A particle in a polyomino of 13 squares

A B C ·
D E F ·
G H I J
K L M ·

A to M are unit squares. Bound the lowest eigenvalue λ of the continuum −∇² in the lettered region, with ψ = 0 on its walls. How is the kinetic energy shared between the directions?

Bounds, including the ranges in percent, are rounded outwards (lower ones down, upper ones up). Gaps and those ranges come from the printed bounds.

Enlarging the region lowers λ, so the enclosing 4×4 box gives λ ≥ π²(1/16 + 1/16) ≥ 1.233. Rounding it into a disc of the same area 13 also lowers it (Faber–Krahn), so λ ≥ 2.4048²π/13 ≥ 1.397. Along a wall-to-wall chord of length ℓ, the kinetic energy is at least π²/ℓ² per unit probability. Summed over the axis-parallel chords through a point, 1/ℓ² is 1/16 + 1/16 = 1/8 in G, H and I; 1/16 + 1/9 = 25/144 in A, B, C, D, E, F, K, L and M; 1/16 + 1 = 17/16 in J. So λ ≥ π²/8 ≥ 1.233.

The inscribed 3×4 rectangle ABCDEFGHIKLM gives λ ≤ 25π²/144 ≤ 1.714. A better trial state mixes the normalized ground states of two rectangles, each extended by zero: u₁ on ABCDEFGHIKLM (3×4, level 1.714) and u₂ on GHIJ (4×1, level 10.49). Where they overlap, (∫uᵢuⱼ, ∫∇uᵢ·∇uⱼ) is (0.516, 0.638) for u₁u₂. These are rounded to the safe side, and ψ = 100u₁ + 3u₂ has ∫ψ² ≥ 10318.6 and ∫|∇ψ|² ≤ 17617.21, so λ ≤ 1.708.

Hersch's method gives each shared edge its own number p, and adds p∫ψ² over that edge to the energy on one side and −p∫ψ² on the other, which changes nothing in total. Each square then separates into intervals with these Robin coefficients at their ends (∞ at walls), and λ is at least the lowest square's level. The table gives each interval's two coefficients and its ground state, with rounded constants and coordinates measured within the square, and adds up the exact levels, each rounded down.

square | x ends: ground state | y ends: ground state | level ≥
A | (∞, −0.63): sin(1.02x) | (−0.79, ∞): sin(0.777(1−y)) | 1.031 + 0.604 = 1.635
B | (0.63, 0.6): cos(1.06x − 0.54) | (−0.82, ∞): sin(0.722(1−y)) | 1.113 + 0.520 = 1.633
C | (−0.6, ∞): sin(1.05(1−x)) | (−0.82, ∞): sin(0.722(1−y)) | 1.108 + 0.520 = 1.628
D | (∞, −0.63): sin(1.02x) | (−0.01, 0.79): cos(0.779y + 0.013) | 1.031 + 0.607 = 1.638
E | (0.63, 0.5): cos(1.01x − 0.56) | (−0.03, 0.82): cos(0.775y + 0.039) | 1.028 + 0.600 = 1.628
F | (−0.5, ∞): sin(1.17(1−x)) | (−0.27, 0.82): sin(0.526(1−y) + 0.57) | 1.358 + 0.276 = 1.634
G | (∞, −0.64): sin(1.00x) | (0.78, 0.01): cos(0.791y − 0.78) | 1.005 + 0.625 = 1.630
H | (0.64, 0.46): cos(1.00x − 0.57) | (0.75, 0.03): cos(0.794y − 0.76) | 1.000 + 0.631 = 1.631
I | (−0.46, 2.88): sin(0.771(1−x) + 0.26) | (0.99, 0.27): cos(1.03y − 0.77) | 0.595 + 1.051 = 1.646
J | (−2.88, ∞): sinh(2.86(1−x)) | (∞, ∞): sin(πy) | −8.187 + 9.869 = 1.682
K | (∞, −0.64): sin(1.00x) | (∞, −0.78): sin(0.795y) | 1.005 + 0.631 = 1.636
L | (0.64, 0.39): cos(0.968x − 0.58) | (∞, −0.75): sin(0.845y) | 0.936 + 0.713 = 1.649
M | (−0.39, ∞): sin(1.27(1−x)) | (∞, −0.99): sin(0.173y) | 1.622 + 0.029 = 1.651

Hence λ ≥ 1.628, set by C and E. Subdividing tightens this. Each row below uses the optimal p on its grid for the lower bound, and Rayleigh–Ritz with piecewise biquadratic functions for the upper one. Graded parts grow as 1:3:5:… from both ends.

parts per side | numbers p | functions | lower | upper | gap/upper | time
1 | 18 | 37 | 1.635 | 1.669 | 2.0% | 8 ms
2 equal | 88 | 177 | 1.642 | 1.664 | 1.3% | 20 ms
4 equal | 384 | 769 | 1.651 | 1.662 | 0.66% | 40 ms
8 equal | 1600 | 3201 | 1.6561 | 1.6608 | 0.28% | 0.2 s
8 graded | 1600 | 3201 | 1.6582 | 1.6604 | 0.13% | 0.2 s
16 graded | 6528 | 13057 | 1.65967 | 1.66029 | 0.037% | 0.9 s

The certificate's 1.628 closes 88% of the gap between Faber–Krahn's 1.397 and the upper bound 1.66029.

Let T be the ground state's kinetic energy along the x axis. Multiplying that term by t is the same as dividing lengths along the axis by √t, and the new level is at most 1.66029 + (t − 1)T.

t | lower | upper | hence
0.25 | 0.88434 | 0.88453 | T ≤ 1.04
0.64 | 1.2912 | 1.2919 | T ≤ 1.03
0.81 | 1.4658 | 1.4667 | T ≤ 1.03
1.21 | 1.8711 | 1.8725 | T ≥ 1.00
1.44 | 2.1010 | 2.1027 | T ≥ 1.00
4 | 4.5330 | 4.5394 | T ≥ 0.957

With 1.65967 ≤ λ ≤ 1.66029, T is 60% to 63% of λ along x (the best trial state has 61.1%).